Delsarte–Yudin bounds for 77 particles on the sphere S³ with the flat-topped repulsion exp(−(r/0.8)⁸)

N = 77 classical particles lie on the unit sphere in ℝ⁴, and r is the chord between two. The energy E sums exp(−(r/0.8)⁸) over all 2926 pairs, and E₀ is its minimum. Particles may coincide.

Bounds are rounded outwards (lower ones down, upper ones up). Gaps and the slack on the trial come from the printed bounds, and shares of the slack are rounded so that they add up.

Write exp(−(r/0.8)⁸) as f(t), with t = x·y = 1 − r²/2. The zonal polynomials of S³ are P₁ = t, P₂ = (4t² − 1)/3, P₃ = 2t³ − t, P₄ = (16t⁴ − 12t² + 1)/5, P₅ = (16t⁵ − 16t³ + 3t)/3, … By the addition theorem, each structure factor S_k = 1 + (2/77) Σ_pairs P_k(t) is a sum of squares. For h = Σ c_k P_k,
E = 2964.5 c₀ − 38.5 h(1) + Σ_pairs (f − h) + 38.5 Σ_(k≥1) c_k S_k,
so E₀ ≥ 2964.5 c₀ − 38.5 h(1) if h ≤ f and c₁, c₂, … ≥ 0. Numerically f = 0.0918 + 0.297 P₁ + 0.456 P₂ + 0.434 P₃ + 0.218 P₄ − 0.0758 P₅ − 0.283 P₆ − 0.300 P₇ + … The negative P₅ term rules out h = f.

Linear programs find h, and interval arithmetic proves h ≤ f. The dual optimum (uncertified) gives a particle w partners at each contact point t, and its first negative S_k shows the least degree worth trying next. Up to degree 2 nothing beats h = 0 noticeably.
degree | t (w) with w ≥ 0.01 | f(t) | lower bound | next S_k ≤ −0.002 (k ≤ 20) | seconds
3 | −0.511 (37.4), 0.469 (38.6) | <10⁻¹², 0.001 | 0.7 | S₄ = −13 | 0.06
4 | −1 (5.2), −0.301 (41.1), 0.554 (29.3), 1 (0.34) | <10⁻¹², <10⁻¹², 0.023, 1 | 38.6 | S₅ = −13 | 0.06
5 | −0.762 (14.5), −0.157 (34.1), 0.535 (25.8), 1 (1.6) | <10⁻¹², <10⁻¹², 0.012, 1 | 73.0 | S₉ = −4.2 | 0.05
9 | −0.811 (10.1), −0.458 (11.7), −0.097 (27.3), 0.535 (25.3), 1 (1.7) | <10⁻¹², <10⁻¹², <10⁻¹², 0.012, 1 | 75.5 | S₁₀ = −0.97 | 0.1
12 | −0.802 (11), −0.4 (13.2), −0.083 (24.8), 0.534 (25.3), 1 (1.7) | <10⁻¹², <10⁻¹², <10⁻¹², 0.011, 1 | 75.6 | – | 0.06

The best of 300 descents puts the particles on 26 sites, to within r = 0.02: 3 sites holding 4, 19 sites holding 3 and 4 sites holding 2. Between sites t runs from −0.975 to 0.584. Its S_k start 0.12, 0.11, 0.097, 0.18, 0.22, 5.6, 8.0. Its verified energy gives 75.6 ≤ E₀ ≤ 88.6. Relative to the upper bound, the gap is 99% at degree 3, 56% at 4, 18% at 5, 15% at 9 and 15% at 12.

A short certificate is exactly
h = 0.0382 + 0.14 P₁ + 0.236 P₂ + 0.275 P₃ + 0.197 P₄ + 0.095 P₅ + 0.018 P₉,
with h ≤ f proved on 17 subintervals. It has h(1) = 0.9992 against f(1) = 1, so E₀ ≥ 74.7. Its slack on the trial is 13.9. From unrounded values, the S_k supply 37.2% of that, including S₁ (4.8%), S₂ (7.4%), S₃ (7.5%), S₄ (9.7%) and S₅ (5.9%). The table shares out the rest, assigning the trial's pairs to the nearest local minimum of f − h.
t | P₁, P₂, P₃, P₄, P₅, P₉ | f | h | pairs | share of slack
−0.811 | −0.811, 0.544, −0.256, 0.006, 0.163, 0.006 | <10⁻¹² | −0.0007 | 358 | 11.5%
−0.441 | −0.441, −0.074, 0.269, −0.146, −0.073, 0.11 | <10⁻¹² | −0.0005 | 576 | 3.7%
−0.095 | −0.095, −0.321, 0.093, 0.179, −0.09, −0.082 | <10⁻¹² | −0.0002 | 886 | 10.9%
0.535 | 0.535, 0.048, −0.229, −0.225, −0.048, −0.071 | 0.0116 | 0.0115 | 1027 | 36.3%
1 | 1, 1, 1, 1, 1, 1 | 1.0000 | 0.9992 | 79 | 0.4%

The same h gives E₀ ≥ 0.0191N² − 0.4996N for every N.
N | lower | trial's sites × occupancy | upper
75 | 69.9 | 4×4 + 15×3 + 7×2 | 84.6
76 | 72.3 | 6×4 + 15×3 + 3×2 + 1×1 | 90.4
77 | 74.7 | 3×4 + 19×3 + 4×2 | 88.6
78 | 77.2 | 6×4 + 14×3 + 6×2 | 93.3
79 | 79.7 | 6×4 + 15×3 + 5×2 | 96.0

Must particles come close? If all pairs have r ≥ r₀, h ≤ f is only needed there, and degree 20 gives E ≥ 77.6 for r₀ = 0.1, E ≥ 86.8 for r₀ = 0.2 and E ≥ 104.8 for r₀ = 0.3. The last exceeds the upper bound, so every ground state has a pair with r < 0.3.